A donor and its image at an impenetrable interface

Let r₁ and r₂ be the distances from z = −1 and z = 1 on the axis. An electron is kept to z > 0, with ψ = 0 on the boundary and H = −½∇² − 0.5/r₁ − 1/r₂ (its own image is neglected), in effective atomic units. Enclose E, the lowest level with L_z = 2, in the 3D continuum.

Bounds are rounded outwards (lower ones down, upper ones up), as are the least and greatest ratios before they are added. Gaps come from the printed numbers.

Removing the wall and merging the charges gives E ≥ −1/8. Dropping the image and moving the wall up to the nucleus instead gives E ≤ −1/32.

With ξ, η = (r₁ ± r₂)/2 and ψ = (x + iy)² f(ξ)g(η), 2r₁r₂(H − ε)ψ/ψ = α(ξ) + β(η), where
  αf = (1 − ξ²)f″ − 6ξf′ − (2εξ² + 3ξ)f,
  βg = (η² − 1)g″ + 6ηg′ + (2εη² − η)g.
For positive f and g that vanish at the wall, min α + min β ≥ 0 proves E ≥ ε, and max α + max β ≤ 0 proves E ≤ ε, since (H − ε)ψ/ψ then has one sign (Barta). Write ε = −p²/2. Put t = (ξ − 1)/(ξ + 1) in f and η = 1 − t in g, with derivatives in t from now on. The form f = e^(−pξ)(ξ + 1)^σ u(t), with σ = 1.5/p − 3, keeps α bounded. When a quotient's numerator and denominator are expanded in t^j(1 − t)^(n − j), it is a weighted mean of the ratios of their coefficients.

At p = 0.385:
  23716αu = −(23716t − 47432t² + 23716t³)u″ − (71148 − 41450.64t − 66220t²)u′ − (76604.7359 + 61548t)u,
  u = 3 + 2t,
  α = (−372110.2077 − 254952.1918t + 9344t²)/[23716(3 + 2t)],
  with ratios −372110.2077/71148 ≈ −5.230, −999172.6072/189728 ≈ −5.266, −617718.3995/118580 ≈ −5.209.
  βg = −(2t − t²)g″ − (6 − 6t)g′ − (1.148225 − 1.29645t + 0.148225t²)g, and a finite β needs g″(1) = 0,
  g = (1 − t)(16 − 2t + t²) = 16 − 18t + 3t² − t³,
  β = (89.6284 − 24.96035t + 17.887275t² + 1.5929t³ − 0.148225t⁴)/(16 − 2t + t²),
  with ratios 89.6284/16 ≈ 5.602, 333.55325/62 ≈ 5.380, 480.776625/91 ≈ 5.283, 321/60 ≈ 5.350, 84/15 ≈ 5.600.
Since −5.27 + 5.28 > 0, E ≥ −0.07412.

At p = 0.38:
  361αu = −(361t − 722t² + 361t³)u″ − (1083 − 586.72t − 1045t²)u′ − (1233.7916 + 1008t)u,
  u = 4 + 3t,
  α = (−8184.1664 − 5973.2148t + 111t²)/[361(4 + 3t)],
  with ratios −8184.1664/1444 ≈ −5.668, −22341.5476/3971 ≈ −5.626, −14046.3812/2527 ≈ −5.559.
  βg = −(2t − t²)g″ − (6 − 6t)g′ − (1.1444 − 1.2888t + 0.1444t²)g,
  g = (1 − t)(18 − t − t² + t³) = 18 − 19t + 2t³ − t⁴,
  β = (93.4008 + 24.3428t − 62.7436t² + 33.7112t³ + 1.4332t⁴ − 0.1444t⁵)/(18 − t − t² + t³),
  with ratios 93.4008/18 ≈ 5.189, 491.3468/89 ≈ 5.521, 968.6356/175 ≈ 5.535, 925.5452/172 ≈ 5.381, 445/85 ≈ 5.235, 90/17 ≈ 5.294.
Since −5.55 + 5.54 < 0, E ≤ −0.07220.

Polynomials fitted to flatten α and β do better, and are checked exactly. Numerical solutions guide the fits and each ε. The ranges are taken at ε ≈ E, and gaps are relative to the free level's binding 1/18 for charge 1.
degree | range of α | range of β | lower | upper | relative gap | seconds
2 | 6.9e-4 | 1.1 | −0.0768 | −0.0698 | 0.13 | 0.1
3 | 1.4e-6 | 0.26 | −0.0734 | −0.0719 | 0.027 | 0.1
4 | 3.6e-8 | 0.074 | −0.07335 | −0.07293 | 0.0076 | 0.1
6 | 2.5e-10 | 0.0041 | −0.073170 | −0.073147 | 4.1e-4 | 0.1
8 | 4.3e-12 | 2.0e-4 | −0.0731596 | −0.0731584 | 2.2e-5 | 0.2
11 | 3.1e-14 | 1.9e-6 | −0.073158981 | −0.073158970 | 2.0e-7 | 0.2
α and β approach the separation constants −5.402 and 5.402 (uncertified).

Varying the nucleus's z:
nucleus's z | lower | upper
0.7 | −0.072289 | −0.072288
0.9 | −0.072868 | −0.072867
1 | −0.073159 | −0.073158
1.4 | −0.074323 | −0.074322